Entropy of a four-state model with exclusions on the square lattice

Each site of the infinite square lattice is in one of the states a, b, c, d. Nearest neighbours must form one of the pairs aa, ab, bc, bd, in either order. All allowed configurations have weight 1. Bound κ = lim Z^(1/N), where Z sums these weights on a rectangle of N sites with free boundaries. The entropy per site is ln κ.

Bounds are rounded outwards (lower ones down, upper ones up), and the gaps between them come from the printed numbers.

Let λₙ and μₙ be the growth factors of Z per row on an open strip and on a cylinder, with rows of n sites. Building Z column by column instead uses a matrix S that is symmetric, because the weights are mirror symmetric. Rayleigh's principle for S, with half of a strip as trial vector, gives κ^(n−m) ≥ λₙ/λₘ for odd m < n, and tr Sⁿ gives κⁿ ≤ μₙ for even n (Calkin–Wilf).

Each growth factor is the top eigenvalue of a transfer matrix T. Rows equivalent under spatial symmetry or exchanging c with d form one class, as do those joined by a slash, which continue alike. Entry (i, j) sums the weights of all rows of class j that can follow one of class i. Rows that are forbidden, or that nothing can follow, are left out.

Strip of 1, on a, b, c: T = [1 1 0; 1 0 2; 0 1 0], so λ₁ = 2.
Strip of 2, on aa, ab, bc: T = [1 2 0; 1 1 2; 0 1 2] has the characteristic factor x³ − 4x² + x + 4, so λ₂ ≈ 3.3429. Closing it changes nothing, so μ₂ = λ₂.
Strip of 3, on aaa, aab, aba, abc, bab, bcb, cbc/cbd: T = [1 2 1 0 1 0 0; 1 1 1 2 0 0 0; 1 2 0 0 1 2 0; 0 1 0 0 1 2 0; 1 0 1 4 0 0 4; 0 0 1 4 0 0 4; 0 0 0 0 1 2 0] maps (30, 27, 39, 29, 49, 44, 24) to (172, 154, 221, 164, 281, 251, 137), so 164/29 ≤ λ₃ ≤ 281/49. Numerically, λ₃ ≈ 5.6972.
Cylinder of 3, on aaa, aab: T = [1 3; 1 2], so μ₃ = (3 + √13)/2 ≈ 3.3028.
Strip of 4, on aaaa, aaab, aaba, aabc, abab, abcb, baab, babc, bcbc/bcbd: T = [1 2 2 0 2 0 1 0 0; 1 1 2 2 1 0 0 2 0; 1 2 1 0 1 2 1 0 0; 0 1 0 0 1 2 1 0 0; 1 1 1 2 1 2 0 2 4; 0 0 1 2 1 2 0 2 4; 1 0 2 4 0 0 0 0 0; 0 1 0 0 1 2 0 2 4; 0 0 0 0 1 2 0 2 4] maps (18, 20, 19, 13, 35, 31, 11, 29, 27) to (177, 195, 185, 128, 346, 308, 108, 283, 263), so 185/19 ≤ λ₄ ≤ 308/31. Numerically, λ₄ ≈ 9.8120.
Cylinder of 4, on aaaa, aaab, abab, abcb, bcbc/bcbd: T = [1 4 2 0 0; 1 3 1 2 0; 1 2 1 4 4; 0 1 1 4 4; 0 0 1 4 4] maps (18, 19, 38, 34, 32) to (170, 181, 358, 321, 302), so 358/38 ≤ μ₄ ≤ 181/19. Numerically, μ₄ ≈ 9.4429.

Each eigenvalue lies between a Rayleigh quotient and the largest ratio (Tv)ᵢ/vᵢ of a positive vector (Collatz–Wielandt), and what follows uses those enclosures unrounded, or the exact values. The table takes the best m, and gives the least gap so far in ln κ over the entropy, Δ ≈ 0.558 per site. The time at n = 5 includes finding μ₅.
n | m | κ ≥ | κ ≤ | gap/Δ | time
2 | 1 | 1.6714 | 1.8284 | 16% | <0.01 s
3 | 1 | 1.6877 | – | 14% | <0.01 s
4 | 3 | 1.7222 | 1.7530 | 3.2% | <0.01 s
5 | 3 | 1.7279 | – | 2.6% | 0.02 s
6 | 5 | 1.7400 | 1.7476 | 0.78% | 0.05 s
7 | 5 | 1.7417 | – | 0.61% | 0.04 s
8 | 7 | 1.7451 | 1.7470 | 0.20% | 1 s
9 | 7 | 1.7455 | – | 0.15% | 2 s

Parity matters here: μ₃^(1/3) = 1.489 is below κ. The trial vector may also weight the states a, b, c, d along each side of the strip: (1, 30, 1, 1) lifts √(λ₃/λ₁) from 1.6877 to 1.7365, and (1, 50, 1, 1) lifts √(λ₅/λ₃) from 1.7279 to 1.7456.

Altogether 1.7456 ≤ κ ≤ 1.7470, so 0.55709 ≤ ln κ ≤ 0.55791. With activities exp(∓0.1) for state a, μ₈ gives κ ≤ 1.7136 and κ ≤ 1.7873. By convexity, with κ ≥ 1.7456, its share ρ of the sites obeys 0.185 ≤ ρ ≤ 0.237.